A four-state model of the occupation of 11σ in sextet FeF, bounded by hand

FeF has a bond of 1.79 Å, with z pointing from Fe to F. Take the Coulomb Hamiltonian Ĥ of 5 electrons (30 more are frozen) in 16 orbitals: 9σ¹ 4π² 1δ¹ 10σ¹ of Hartree–Fock (ROHF) in def2-TZVP, and the 11 virtual combinations with the largest summed exchange integrals with them. A is the occupation of 11σ, the number of electrons in that orbital.

Keep only the ROHF determinant Φ and the normalized parts 9σ 4π → 11σ 5π of ĤΦ, 4π 1δ → 5π 2δ of ĤΦ and 4π² → 5π² of ĤΦ. In that order, rounding defines a finite model. With rows separated by semicolons, the energy above Φ's, in 0.01 Eh, is
H = [0, 21, 20, 14; 21, 539, 12, 20; 20, 12, 553, 18; 14, 20, 18, 530],
and A = 0.01B, with
B = [0, 0, 0, 0; 0, 100, 0, 0; 0, 0, 0, 0; 0, 0, 0, 0].
Enclose ⟨B⟩ in the lowest eigenvector ψ of H, whose eigenvalue is E₀. Bounds are rounded outwards.

The bounds on s² and 2sΔ, and the second proof's energy U, are rounded up before they are used. Widths and the percentage come from the printed numbers.

Without its first row and column, H has Gershgorin discs that start at 539 − 12 − 20 = 507, 553 − 12 − 18 = 523 and 530 − 20 − 18 = 492. By interlacing, its second eigenvalue is at least β = 492. The discs of B give 0 ≤ B ≤ 100. A trial vector with mean energy U and variance σ² is within an angle of ψ whose sine s obeys s² ≤ σ²/(σ² + (β − U)²). If B has mean b and variance Δ² in it, splitting ψ along and across it gives b − 2sΔ − s²(b − 0) ≤ ⟨B⟩ ≤ b + 2sΔ + s²(100 − b).

Φ itself has U = b = 0, σ² = 21² + 20² + 14² = 1037 and Δ² = 0. So s² ≤ 1037/(1037 + 492²) ≈ 0.00427, 2sΔ ≤ 0, and ⟨B⟩ lies in [0.00, 0.43].

First-order perturbation theory gives (1, −21/539, −20/553, −14/530), and 20 times that rounds to v = (20, −1, −1, −1). Then v·v = 403, Hv = (−55, −151, −183, −288) and Bv = (0, −100, 0, 0), so U = −478/403 ≈ −1.1861, σ² = 142259/403 − U² ≈ 351.59, b = 100/403 ≈ 0.248 and Δ² = 10000/403 − b² ≈ 24.75. So s² ≤ 351.59/(351.59 + 493.186²) ≈ 0.00145, 2sΔ ≤ 0.379, and ⟨B⟩ lies in [−0.14, 0.78].

Correcting each entry but the first by its residual over H_ii − U gives (20, −1 + 152.2/540.2, −1 + 184.2/554.2, −1 + 289.2/531.2), and 5 times that rounds to v = (100, −4, −3, −2). Then v·v = 10029, Hv = (−172, −132, 257, 206) and Bv = (0, −400, 0, 0), so U = −17855/10029 ≈ −1.7803, σ² = 155493/10029 − U² ≈ 12.335, b = 1600/10029 ≈ 0.160 and Δ² = 160000/10029 − b² ≈ 15.93. So s² ≤ 12.335/(12.335 + 493.78²) ≈ 5.06×10⁻⁵, 2sΔ ≤ 0.0568, and ⟨B⟩ lies in [0.10, 0.23].

A second proof needs no gap. If H + λB − L is positive, its mean in ψ gives λ⟨B⟩ ≥ L − E₀ ≥ L − U, with U = −1.78 from the last v. Each L is just under the lowest eigenvalue of H + λB, found numerically, at the best of 12 round λ of each sign. For λ = 1 and L = −1.687 that matrix is [1.687, 21, 20, 14; 21, 640.687, 12, 20; 20, 12, 554.687, 18; 14, 20, 18, 531.687]. Eliminating from the last row up, exactly but shown rounded, leaves [1.3184, 20.4734, 19.526; 20.4734, 639.9347, 11.3229; 19.526, 11.3229, 554.0776], then [0.6303, 20.0743; 20.0743, 639.7033], and finally 0.6303 − 20.0743²/639.7033 ≈ 0.0003. All pivots are positive, so ⟨B⟩ ≥ (−1.687 + 1.78)/1 = 0.093.

For λ = −1 and L = −1.973 that matrix is [1.973, 21, 20, 14; 21, 440.973, 12, 20; 20, 12, 554.973, 18; 14, 20, 18, 531.973]. Eliminating from the last row up, exactly but shown rounded, leaves [1.6046, 20.4737, 19.5263; 20.4737, 440.2211, 11.3233; 19.5263, 11.3233, 554.3639], then [0.9168, 20.0748; 20.0748, 439.9898], and finally 0.9168 − 20.0748²/439.9898 ≈ 0.0009. All pivots are positive, so ⟨B⟩ ≤ (−1.973 + 1.78)/(−1) = 0.193.

The second proof's interval is 1.3 times narrower than the first proof's best. Together they put ⟨B⟩ in [0.1, 0.193], and this model's ⟨A⟩ in [0.001, 0.00193]. Diagonalization (uncertified) gives E₀ = −1.803, a second eigenvalue of 512.6 against β = 492, and ⟨B⟩ = 0.138, of whose size the width is 67%. With all ⁶A₁ states of these orbitals, ⟨A⟩ would be 0.002; the bounds cover neither the truncation nor the rounding.